An expectation value from energy bounds for a three-term power-law potential in three dimensions

(a) A particle in three dimensions has H = −∇² + V with V = r⁴ + 4r³ − 10/r (ħ²/2m = 1). E₀ is its lowest energy with angular momentum ℓ = 1. Enclose ⟨1/r⟩₀, the average in the eigenstate of energy E₀.
(b) As in (a), with ℓ = 2.

Bounds are rounded outwards (lower ones down, upper ones up). Gaps and percentages come from the rounded numbers as printed.

(a) Writing ψ = rYf(r), with Y a spherical harmonic, makes f a radial function in 5 dimensions, with ∇²f = f″ + 4f′/r and weight r⁴.

If H + λO ≥ e, then E₀ + λ⟨O⟩₀ ≥ e. With an upper bound on E₀, each sign of λ bounds ⟨O⟩₀ from one side. Here O = 1/r. Take f = (1 + 8r)φ with φ = e^(−5r), so that f′/φ = 3 − 40r. Averaging over the normalized φ², ⟨rⁿ⁺¹⟩/⟨rⁿ⟩ = (n + 5)/10, so ⟨1/r⟩ = 5/2, ⟨r⟩ = 1/2, ⟨r²⟩ = 3/10, ⟨r³⟩ = 21/100, ⟨r⁴⟩ = 21/125, ⟨r⁵⟩ = 189/1250 and ⟨r⁶⟩ = 189/1250. Then
  norm = ⟨64r² + 16r + 1⟩ = 96/5 + 8 + 1 = 141/5
  kinetic = ⟨1600r² − 240r + 9⟩ = 480 − 120 + 9 = 369
  potential = ⟨64r⁶ + 272r⁵ + 65r⁴ + 4r³ − 640r − 160 − 10/r⟩ = 6048/625 + 25704/625 + 273/25 + 21/25 − 320 − 160 − 25 = −276523/625
and E₀ ≤ (369 − 276523/625)/(141/5) < −2.60. That decimal is used below.

For real W(r), integrating ‖f′ + Wf‖² by parts gives H = A†A + U, with A = d/dr + W and U = V + div W − W², where div W = W′ + 4W/r (it is enough to treat f that vanish near r = 0). As A†A ≥ 0, H ≥ inf U, and a number lies under U if the difference can be written with no negative term.

With λ = 2, V becomes r⁴ + 4r³ − 8/r. For W = r² + 4r/5 + 201/100,
  div W = 6r + 4 + 201/(25r) and W² = r⁴ + 8r³/5 + 233r²/50 + 402r/125 + 40401/10000
  U = 12r³/5 − 233r²/50 + 348r/125 − 401/10000 + 1/(25r)
  r(U − 19/40) = 12r⁴/5 − 233r³/50 + 348r²/125 − 5151r/10000 + 1/25 = (12/5)(r² − 233r/240 + 1/10)² + (1007/24000)(r − 3/5)² + r/800 + 179/200000 ≥ 0
so H + 2O ≥ 19/40 = 0.475. Hence ⟨O⟩₀ ≥ (19/40 + 2.6)/2 = 123/80 > 1.537.

With λ = −2, V becomes r⁴ + 4r³ − 12/r. For W = r² + 7r/20 + 121/40,
  div W = 6r + 7/4 + 121/(10r) and W² = r⁴ + 7r³/10 + 2469r²/400 + 847r/400 + 14641/1600
  U = 33r³/10 − 2469r²/400 + 1553r/400 − 11841/1600 + 1/(10r)
  r(U + 103/16) = 33r⁴/10 − 2469r³/400 + 1553r²/400 − 1541r/1600 + 1/10 = (r − 3/4)²[(33/10)(r − 163/880)² + 33813/704000] + (1/32)(r − 43/80)² + 11/40960 ≥ 0
so H − 2O ≥ −103/16 > −6.438. Hence ⟨O⟩₀ ≤ (−103/16 + 2.6)/(−2) = 307/160 < 1.919.

So 1.537 ≤ ⟨1/r⟩₀ ≤ 1.919, a gap of 44% of the observable's standard deviation (0.871). Numerically (uncertified) ⟨1/r⟩₀ ≈ 1.7271. On the same scale the lower bound misses it by 22%, and the upper by 22%.

(b) Writing ψ = r²Yf(r), with Y a spherical harmonic, makes f a radial function in 7 dimensions, with ∇²f = f″ + 6f′/r and weight r⁶.

The state f = e^(−a²r²/2) has ⟨rⁿ⁺²⟩/⟨rⁿ⟩ = (n + 7)/(2a²) and ⟨r⟩ = 16/(5√π·a), and kinetic energy 7a²/2. So ⟨H⟩ = 7a²/2 + 63/(4a⁴) + 256/(5√π·a³) − 32a/(3√π), which has a minimum near a = 1.97, and a = 2 gives E₀ ≤ 14 + 63/64 + 32/(5√π) − 64/(3√π) < 6.560. That decimal is used below.

For real W(r), integrating ‖f′ + Wf‖² by parts gives H = A†A + U, with A = d/dr + W and U = V + div W − W², where div W = W′ + 6W/r (it is enough to treat f that vanish near r = 0).

With λ = 5, V becomes r⁴ + 4r³ − 5/r. For W = 31r/10 + 7/(40r),
  div W = 217/10 + 7/(8r²) and W² = 961r²/100 + 217/200 + 49/(1600r²)
  U = r⁴ + 4r³ − 961r²/100 + 4123/200 − 5/r + 1351/(1600r²)
  r²(U − 59/5) = r⁶ + 4r⁵ − 961r⁴/100 + 1763r²/200 − 5r + 1351/1600 = (r − 1)²[(r − 2/5)²(r² + 1457r/256 + 1351/256) + 1419r³/1280 + 2969r²/6400] + 67r⁴/1600 + 3r³/400 ≥ 0
so H + 5O ≥ 59/5 = 11.8. Hence ⟨O⟩₀ ≥ (59/5 − 6.56)/5 = 131/125 = 1.048.

With λ = −2, V becomes r⁴ + 4r³ − 12/r. For W = 55r/16 + 9/(16r),
  div W = 385/16 + 45/(16r²) and W² = 3025r²/256 + 495/128 + 81/(256r²)
  U = r⁴ + 4r³ − 3025r²/256 + 2585/128 − 12/r + 639/(256r²)
  r²(U − 94/25) = r⁶ + 4r⁵ − 3025r⁴/256 + 52593r²/3200 − 12r + 639/256 = (r − 1/2)²[(r − 6/5)²(r² + 37r/5 + 8023/6400) + 8(r − 1)² + 1159r/32000 + 11413/640000] + (1/16)(r − 4/5)² + 27r/12800 + 7/20480 ≥ 0
so H − 2O ≥ 94/25 = 3.76. Hence ⟨O⟩₀ ≤ (94/25 − 6.56)/(−2) = 7/5 = 1.4.

So 1.048 ≤ ⟨1/r⟩₀ ≤ 1.400, a gap of 83% of the observable's standard deviation (0.422). Numerically (uncertified) ⟨1/r⟩₀ ≈ 1.2076. On the same scale the lower bound misses it by 38%, and the upper by 46%.